Uncertainty principles compared for a quadratic-plus-quartic potential in five dimensions

(a) A particle in five dimensions has H = −∇² + V with V = 2r⁴ + r²/4 (ħ²/2m = 1). E₀ is its lowest energy with angular momentum ℓ = 1. Find which inequalities for the kinetic energy T bound E₀, and how well.
(b) As in (a), with ℓ = 3.

Bounds are rounded outwards (lower ones down, upper ones up). Gaps and percentages come from the rounded numbers as printed.

(a) Writing ψ = rYf(r), with Y a spherical harmonic, makes f a radial function in 7 dimensions, with ∇²f = f″ + 6f′/r and weight r⁶.

The radial field r^q has divergence (q + 6)r^(q − 1), so Cauchy–Schwarz gives 4T⟨r^(2q)⟩ ≥ (q + 6)²⟨r^(q − 1)⟩². The power means ⟨r^k⟩^(1/k) grow with k.

Hardy, q = −1. T ≥ (25/4)⟨1/r²⟩, so H ≥ U = 2r⁴ + r²/4 + 25/(4r²), and
  r²(U − 25/3) = 2r⁶ + r⁴/4 − 25r²/3 + 25/4 = (r² − 7/6)²(2r² + 224/57) + (75/76)(r² − 43/45)² ≥ 0
gives E₀ ≥ 25/3 > 8.333.

Coulomb, q = 0. With s = 1/⟨1/r⟩, T ≥ 9/s², while ⟨r⁴⟩ ≥ s⁴ and ⟨r²⟩ ≥ s². So ⟨H⟩ ≥ F = 2s⁴ + s²/4 + 9/s², and
  s²(F − 21/2) = 2s⁶ + s⁴/4 − 21s²/2 + 9 = 2s²(s² − 3/2)² + (25/4)(s² − 6/5)² ≥ 0
gives E₀ ≥ 21/2 = 10.5.

Heisenberg, q = 1. With s = √⟨r²⟩, T ≥ 49/(4s²), while ⟨r⁴⟩ ≥ s⁴ and ⟨r²⟩ = s². So ⟨H⟩ ≥ F = 2s⁴ + s²/4 + 49/(4s²), and
  s²(F − 13) = 2s⁶ + s⁴/4 − 13s² + 49/4 = 2s²(s² − 3/2)² + (25/4)(s² − 7/5)² ≥ 0
gives E₀ ≥ 13.

Upper bound. The mean energy of any trial state is at least E₀. The state f = e^(−ar²/2) has ⟨rⁿ⁺²⟩/⟨rⁿ⟩ = (n + 7)/(2a), and kinetic energy 7a/2. So ⟨H⟩ = 7a/2 + 63/(2a²) + 7/(8a), which has a minimum near a = 2.65, and a = 8/3 gives E₀ ≤ 28/3 + 567/128 + 21/64 = 5411/384 < 14.092.

A more flexible state does better. Take f = (1 + r²)φ with φ = e^(−7r²/4), so that f′/φ = −7r³/2 − 3r/2. Averaging over the normalized φ², ⟨rⁿ⁺²⟩/⟨rⁿ⟩ = (n + 7)/7, so ⟨r²⟩ = 1, ⟨r⁴⟩ = 9/7, ⟨r⁶⟩ = 99/49 and ⟨r⁸⟩ = 1287/343. Then
  norm = ⟨r⁴ + 2r² + 1⟩ = 9/7 + 2 + 1 = 30/7
  kinetic = ⟨49r⁶/4 + 21r⁴/2 + 9r²/4⟩ = 99/4 + 27/2 + 9/4 = 81/2
  potential = ⟨2r⁸ + 17r⁶/4 + 5r⁴/2 + r²/4⟩ = 2574/343 + 1683/196 + 45/14 + 1/4 = 13415/686
and E₀ ≤ (81/2 + 13415/686)/(30/7) = 20599/1470 < 14.013.

So 13.000 ≤ E₀ ≤ 14.013, a gap of 7.2% of the height above the bottom of the well. Numerically (uncertified) E₀ ≈ 13.9976. On the same scale the lower bounds 8.333, 10.500 and 13.000 miss it by 40%, 25% and 7.1%, and the upper bounds 14.092 and 14.013 by 0.67% and 0.11%.

(b) Writing ψ = r³Yf(r), with Y a spherical harmonic, makes f a radial function in 11 dimensions, with ∇²f = f″ + 10f′/r and weight r¹⁰.

The radial field r^q has divergence (q + 10)r^(q − 1), so Cauchy–Schwarz gives 4T⟨r^(2q)⟩ ≥ (q + 10)²⟨r^(q − 1)⟩².

Hardy, q = −1. T ≥ (81/4)⟨1/r²⟩, so H ≥ U = 2r⁴ + r²/4 + 81/(4r²), and
  r²(U − 18) = 2r⁶ + r⁴/4 − 18r² + 81/4 = 2r²(r² − 3/2)² + (25/4)(r² − 9/5)² ≥ 0
gives E₀ ≥ 18.

Coulomb, q = 0. With s = 1/⟨1/r⟩, T ≥ 25/s², while ⟨r⁴⟩ ≥ s⁴ and ⟨r²⟩ ≥ s². So ⟨H⟩ ≥ F = 2s⁴ + s²/4 + 25/s², and
  s²(F − 83/4) = 2s⁶ + s⁴/4 − 83s²/4 + 25 = (s² − 7/4)²(2s² + 13/4) + 4(s² − 31/16)² + 1/32 ≥ 0
gives E₀ ≥ 83/4 = 20.75.

Heisenberg, q = 1. With s = √⟨r²⟩, T ≥ 121/(4s²), while ⟨r⁴⟩ ≥ s⁴ and ⟨r²⟩ = s². So ⟨H⟩ ≥ F = 2s⁴ + s²/4 + 121/(4s²), and
  s²(F − 47/2) = 2s⁶ + s⁴/4 − 47s²/2 + 121/4 = (s² − 2)²(2s² + 6) + (9/4)(s² − 5/3)² ≥ 0
gives E₀ ≥ 47/2 = 23.5.

Upper bound. Take f = φ = r e^(−7r²/4), so that f′/φ = 1/r − 7r/2. Averaging over the normalized φ², ⟨rⁿ⁺²⟩/⟨rⁿ⟩ = (n + 13)/7, so ⟨1/r²⟩ = 7/11, ⟨r²⟩ = 13/7 and ⟨r⁴⟩ = 195/49. Then
  kinetic = ⟨49r²/4 − 7 + 1/r²⟩ = 91/4 − 7 + 7/11 = 721/44
  potential = ⟨2r⁴ + r²/4⟩ = 390/49 + 13/28 = 1651/196
and E₀ ≤ 721/44 + 1651/196 = 26745/1078 < 24.81.

So 23.50 ≤ E₀ ≤ 24.81, a gap of 5.3% of the height above the bottom of the well. Numerically (uncertified) E₀ ≈ 24.785. On the same scale the lower bounds 18.00, 20.75 and 23.50 miss it by 27%, 16% and 5.2%, and the upper by 0.10%.